Free energy of the Blume–Capel model on the ruby lattice

The infinite ruby lattice has sites A to F in each cell (x,y). The bonds are A–B, A–C, A–D(−1,0), A–E(0,−1), B–C, B–D, B–F(0,−1), C–E, C–F(−1,0), D–E, D–F, E–F and their translates, where a bare letter means cell 0. Each site has a spin σ = +1, 0 or −1. The Boltzmann weight has a factor (2/3)^(σᵢσⱼ) for each bond and (1/2)^(σᵢ²) for each site. Z sums these weights on a box of N sites with free boundaries. Bound p = lim (ln Z)/N, which is −βf per site.

Bounds are rounded outwards (lower ones down, upper ones up). Gaps and percentages come from the printed numbers.

Give the states +, 0, − independent probabilities (1/4, 1/2, 1/4) on every site. By Gibbs–Bogoliubov, p is at least any state's entropy plus its mean log weight, here 1.0397 + (1/2) ln(1/2), so p ≥ 0.6931.

Order the sites by y, then x, then letter, and write the weight as a product of one factor W per site, which depends on that site and on a few earlier ones, its shield. Summing over the last site turns its W into a number R(shield), and so on backwards, so each site multiplies Z by between min R and max R. Moving a positive factor from some sites in one W to their translates in another leaves p unchanged, and can make R more even. Each site is numbered 0, and its shield 1, 2, … is the first k of its list, but always includes those before the semicolon, with which it interacts.
A: D(−1,0), E(0,−1); F(−1,0), F(0,−1), E(1,−1), F(1,−1)
B: A, F(0,−1); F(−1,0), E(1,−1), F(1,−1), E(2,−1)
C: B, A, F(−1,0); E(1,−1), F(1,−1), E(−1,0)
D: B; C, E(1,−1), F(1,−1), E(2,−1), F(−1,0)
E: D, C; F(1,−1), E(1,−1), F(−1,0), E(−1,0)
F: E, D; F(1,−1), E(1,−1), E(2,−1), F(−1,0)
Shield states are listed up to reversing all spins.

With nothing moved, only the sites that interact with site 0 matter.
A: W = (2/3)^(σ₀σ₁ + σ₀σ₂) · (1/2)^(σ₀²), so R(++) = 2/9 + 1 + 9/8 = 169/72, R(+0) = R(0+) = 1/3 + 1 + 3/4 = 25/12, R(+−) = R(00) = 2×1/2 + 1 = 2.
B: W = (2/3)^(σ₀σ₁ + σ₀σ₂) · (1/2)^(σ₀²), so R(++) = 2/9 + 1 + 9/8 = 169/72, R(+0) = R(0+) = 1/3 + 1 + 3/4 = 25/12, R(+−) = R(00) = 2×1/2 + 1 = 2.
C: W = (2/3)^(σ₀σ₁ + σ₀σ₂ + σ₀σ₃) · (1/2)^(σ₀²), so R(+++) = 4/27 + 1 + 27/16 = 1225/432, R(++0) = R(+0+) = R(0++) = 2/9 + 1 + 9/8 = 169/72, R(+0−) = R(+−0) = R(0+−) = R(000) = 2×1/2 + 1 = 2, and otherwise R = 25/12.
D: W = (2/3)^(σ₀σ₁) · (1/2)^(σ₀²), so R(+) = 1/3 + 1 + 3/4 = 25/12, R(0) = 2×1/2 + 1 = 2.
E: W = (2/3)^(σ₀σ₁ + σ₀σ₂) · (1/2)^(σ₀²), so R(++) = 2/9 + 1 + 9/8 = 169/72, R(+0) = R(0+) = 1/3 + 1 + 3/4 = 25/12, R(+−) = R(00) = 2×1/2 + 1 = 2.
F: W = (2/3)^(σ₀σ₁ + σ₀σ₂) · (1/2)^(σ₀²), so R(++) = 2/9 + 1 + 9/8 = 169/72, R(+0) = R(0+) = 1/3 + 1 + 3/4 = 25/12, R(+−) = R(00) = 2×1/2 + 1 = 2.
Hence 2 × 2 × 2 × 2 × 2 × 2 ≤ e^(6p) ≤ 169/72 × 169/72 × 1225/432 × 25/12 × 169/72 × 169/72, and 0.693 ≤ p ≤ 0.865.

At k = 1, move factors from 1 of D to 0 of B; 2 of F to 0 of D; 1 of F to 0 of E; 1,2 of C to 0,1 of B and 1,2 of F to 0,1 of E.
A: W = (2/3)^(σ₀σ₁ + σ₀σ₂) · (1/2)^(σ₀²), so R(++) = 2/9 + 1 + 9/8 = 169/72, R(+0) = R(0+) = 1/3 + 1 + 3/4 = 25/12, R(+−) = R(00) = 2×1/2 + 1 = 2.
B: W = (2/3)^(σ₀σ₁ + σ₀σ₂) · (1/2)^(σ₀²) · (19/18)^(σ₀²) · (7/6)^(σ₀σ₁), so R(++) = 0.274 + 1 + 1.018 = 2.292, R(+0) = 0.410 + 1 + 0.679 = 2.089, R(+−) = 0.616 + 1 + 0.452 = 2.068, R(0+) = 0.352 + 1 + 0.792 = 2.144, R(00) = 2×0.528 + 1 = 2.056.
C: W = (2/3)^(σ₀σ₁ + σ₀σ₂ + σ₀σ₃) · (1/2)^(σ₀²) · (6/7)^(σ₁σ₂), so R(+++) = R(+−+) = R(+−−) = 8/63 + 6/7 + 81/56 = 175/72, R(++0) = 169/84, R(++−) = 2/7 + 6/7 + 9/14 = 25/14, R(+0+) = R(0++) = 169/72, R(+00) = R(0+0) = R(00+) = 25/12, R(+0−) = R(0+−) = R(000) = 2, R(+−0) = 7/3.
D: W = (2/3)^(σ₀σ₁) · (1/2)^(σ₀²) · (18/19)^(−σ₀² + σ₁²), so R(+) = 1/3 + 18/19 + 3/4 = 463/228, R(0) = 2×19/36 + 1 = 37/18.
E: W = (2/3)^(σ₀σ₁ + σ₀σ₂) · (1/2)^(σ₀²) · (19/18)^(σ₀²) · (11/10)^(σ₀σ₁), so R(++) = 0.258 + 1 + 1.080 = 2.338, R(+0) = 0.387 + 1 + 0.720 = 2.107, R(+−) = 0.5806 + 1 + 0.4798 ≈ 2.060, R(0+) = 0.352 + 1 + 0.792 = 2.144, R(00) = 2×0.528 + 1 = 2.056.
F: W = (2/3)^(σ₀σ₁ + σ₀σ₂) · (1/2)^(σ₀²) · (18/19)^(σ₁² + σ₂²) · (10/11)^(σ₁σ₂), so R(++) = 0.181 + 0.816 + 0.918 = 1.915, R(+0) = R(0+) = 0.316 + 0.947 + 0.711 = 1.974, R(+−) = 2×0.494 + 0.987 = 1.975, R(00) = 2×0.500 + 1 = 2.000.
Hence, rounding outwards, 2 × 2.055 × 25/14 × 463/228 × 2.055 × 1.915 ≤ e^(6p) ≤ 169/72 × 2.292 × 175/72 × 37/18 × 2.338 × 2.000, and 0.678 ≤ p ≤ 0.806.

Next, arbitrary moved factors are optimized for each side separately, the lower one by a local search. The upper bound is then the Markov entropy decomposition, which replaces the entropy per site by that of a site given its shield. Gaps are relative to Δ = p − 0.6365, the gain over uniformly random states, which is 0.0980 at the midpoint of the best bounds.
k | shield states | p ≥ | p ≤ | gap/Δ | time
1 | 36 | 0.705 | 0.761 | 57% | 0.1 s
2 | 39 | 0.711 | 0.756 | 46% | 0.2 s
3 | 84 | 0.725 | 0.743 | 18% | 0.2 s
4 | 246 | 0.7338 | 0.7351 | 1.3% | 0.2 s
5 | 732 | 0.73433 | 0.73463 | 0.31% | 0.8 s
6 | 2,190 | 0.73442 | 0.73453 | 0.11% | 6 s

The Bethe approximation, 0.7370, lies 2.5% of Δ above the best upper bound. At k = 4, the upper bound is 0.865 with nothing moved, 0.7896 with one-site factors, 0.7353 with pairs and 0.7351 with triples, as with all factors.

The local distribution that attains the k = 6 upper bound has, uncertified, ⟨σᵢσⱼ⟩ = −0.106 and ⟨σᵢ²⟩ = 0.540, against 0 and 0.500 in the product state. With the weight (1/2)^(σᵢ²) changed to w^(σᵢ²), w = 25/51 gives p ≤ 0.72389 and w = 51/100 gives p ≤ 0.74528. As p is convex in ln w, with slope ⟨σᵢ²⟩, chords to p ≥ 0.73442 prove 0.531 ≤ ⟨σᵢ²⟩ ≤ 0.549, averaged over sites.